Freezing one spin at a time: a lower bound for a C₁₂H₁₂ dication with one square in the Hubbard model

The neutral parent is C₁₂H₁₂, with the SMILES [CH2]C(=C)C(=CC1=CC=C1)C([CH2])=C. Its 12 carbons, numbered in that order, have one π orbital each, and the 12 bonds are 1–2–3, 4–5–6–7–8–9, 10–11, 2–4, 4–10, 6–9 and 10–12. The Hamiltonian is H = −t Σ hᵢⱼ + U Σ nᵢ↑nᵢ↓, where hᵢⱼ = Σσ (c†ᵢσ cⱼσ + h.c.) hops along a bond. Here t = 1 and U = 1, so energies are in units of t.

We bound E₀, the lowest energy of this finite lattice model with 10 π electrons, from below using only 12×12 matrices.

Bounds are rounded outwards (lower ones down, upper ones up), unless marked “about”. Gaps and percentages come from the printed numbers.

The Hückel levels are ±2.288, ±2, ±1.414, ±0.874 and 0 (four times), so 10 free electrons leave an open shell, with two in the four orbitals at 0. Minimizing the one-body part and the interaction separately gives about −13.15. From above, the best determinant found, which breaks spin symmetry with |n↑ − n↓| up to 0.57, gives −11.268 and a Lanczos vector of spin 0 over 627,264 determinants gives E₀ ≤ −11.427, a correlation energy of 0.159.

Every multiplet has a state with five electrons of each spin. Write H = H↑ + H↓, where H↑ has the up spins' one-body terms and half of the interaction. The down electrons don't move in H↑ (a Falicov–Kimball model), so its minimum is found by freezing them on five atoms, raising those by 0.5, and filling the lowest five levels. H↓ has the same minimum. There are 792 patterns, in 179 symmetry classes, and all were bounded in interval arithmetic in 0.02 s. These are the lowest eight and the highest two. A bond is cut if just one of its ends holds a frozen electron.

frozen on | equivalent patterns | bonds cut | moving electrons there | energy ≥
{1, 3, 4, 11, 12} | 1 | 7 | 0.98 | −6.0228
{1, 3, 8, 11, 12} | 1 | 6 | 0.99 | −6.0184
{1, 3, 6, 11, 12} | 1 | 7 | 1.01 | −6.0132
{1, 3, 7, 9, 11} | 4 | 7 | 1.01 | −6.0094
{1, 3, 4, 7, 9} | 2 | 9 | 1.07 | −5.9832
{1, 3, 6, 7, 9} | 2 | 5 | 1.11 | −5.9718
{1, 3, 7, 8, 9} | 2 | 4 | 1.14 | −5.9639
{1, 3, 7, 11, 12} | 2 | 6 | 1.08 | −5.9636
{2, 4, 5, 8, 10} | 1 | 7 | not unique | −5.5223
{2, 4, 5, 6, 10} | 1 | 6 | not unique | −5.5117

With {1, 3, 4, 11, 12} frozen, the filled levels are −2.211, −1.843, −1.186, −0.783 and 0, and the next is 0.232. Before rounding, the filled levels add up to the table's first energy, so E₀ ≥ 2×(−6.0228) = −12.0456. That closes 64% of the distance from −13.15 to the upper bound and leaves 389% of the correlation energy.

Nothing yet makes the frozen and the moving electrons share one density, as the two spins do at Sᶻ = 0 in any multiplet. Adding Σ wᵢ(nᵢ↑ − nᵢ↓) to H↑ and subtracting it from H↓ leaves H unchanged, and keeps the halves mirror images. A moving electron now pays wᵢ and a frozen one −wᵢ. The table gives mean densities per spin and atom for the pattern above, each rounded on its own, and tuned values of w, with w₁ = 0.

equivalent atoms | frozen | moving | trial state | w
1, 3, 11, 12 | 1 | 0.17 | 0.47 | 0
2, 10 | 0 | 0.57 | 0.49 | 0.12
4 | 1 | 0.30 | 0.38 | 0.07
5 | 0 | 0.53 | 0.48 | 0.12
6 | 0 | 0.41 | 0.39 | 0.07
7, 9 | 0 | 0.75 | 0.26 | 0.01
8 | 0 | 0.42 | 0.38 | 0.06

lowest patterns now | bonds cut | filled levels' sum ≥ | Σw over the pattern | energy ≥
{1, 2, 5, 7, 10} | 9 | −5.4534 | 0.37 | −5.8234
{1, 5, 7, 8, 10} | 8 | −5.5128 | 0.31 | −5.8228
{1, 6, 7, 8, 10} | 7 | −5.5628 | 0.26 | −5.8228
{1, 5, 6, 7, 10} | 7 | −5.5016 | 0.32 | −5.8216
{1, 4, 5, 7, 10} | 7 | −5.5007 | 0.32 | −5.8207
{1, 5, 6, 8, 10} | 9 | −5.4505 | 0.37 | −5.8205

So E₀ ≥ 2×(−5.8234) = −11.6468, and the gap shrinks by 64%, to 138% of the correlation energy. For other U and electron numbers N the same steps give:

U | N | a lowest pattern at w = 0 | bonds cut | E₀ ≥ | with tuned w | E₀ ≤ (determinant)
−4 | 10 | {2, 5, 7, 9, 10} | 12 | −27.587 | −27.164 | −25.412
0.5 | 10 | {1, 3, 4, 11, 12} | 7 | −12.566 | −12.368 | −12.199
2 | 10 | {1, 3, 4, 11, 12} | 7 | −11.165 | −10.501 | −9.512
4 | 10 | {1, 3, 8, 11, 12} | 6 | −9.964 | −8.995 | −6.944
8 | 10 | {1, 3, 8, 11, 12} | 6 | −8.755 | −7.674 | −5.004
16 | 10 | {1, 3, 8, 11, 12} | 6 | −7.883 | −7.105 | −4.405
1 | 8 | {1, 3, 7, 11} | 5 | −12.382 | −11.871 | −11.691
1 | 12 | {1, 3, 4, 6, 8, 10} | 11 | −11.262 | −11.262 | −10.706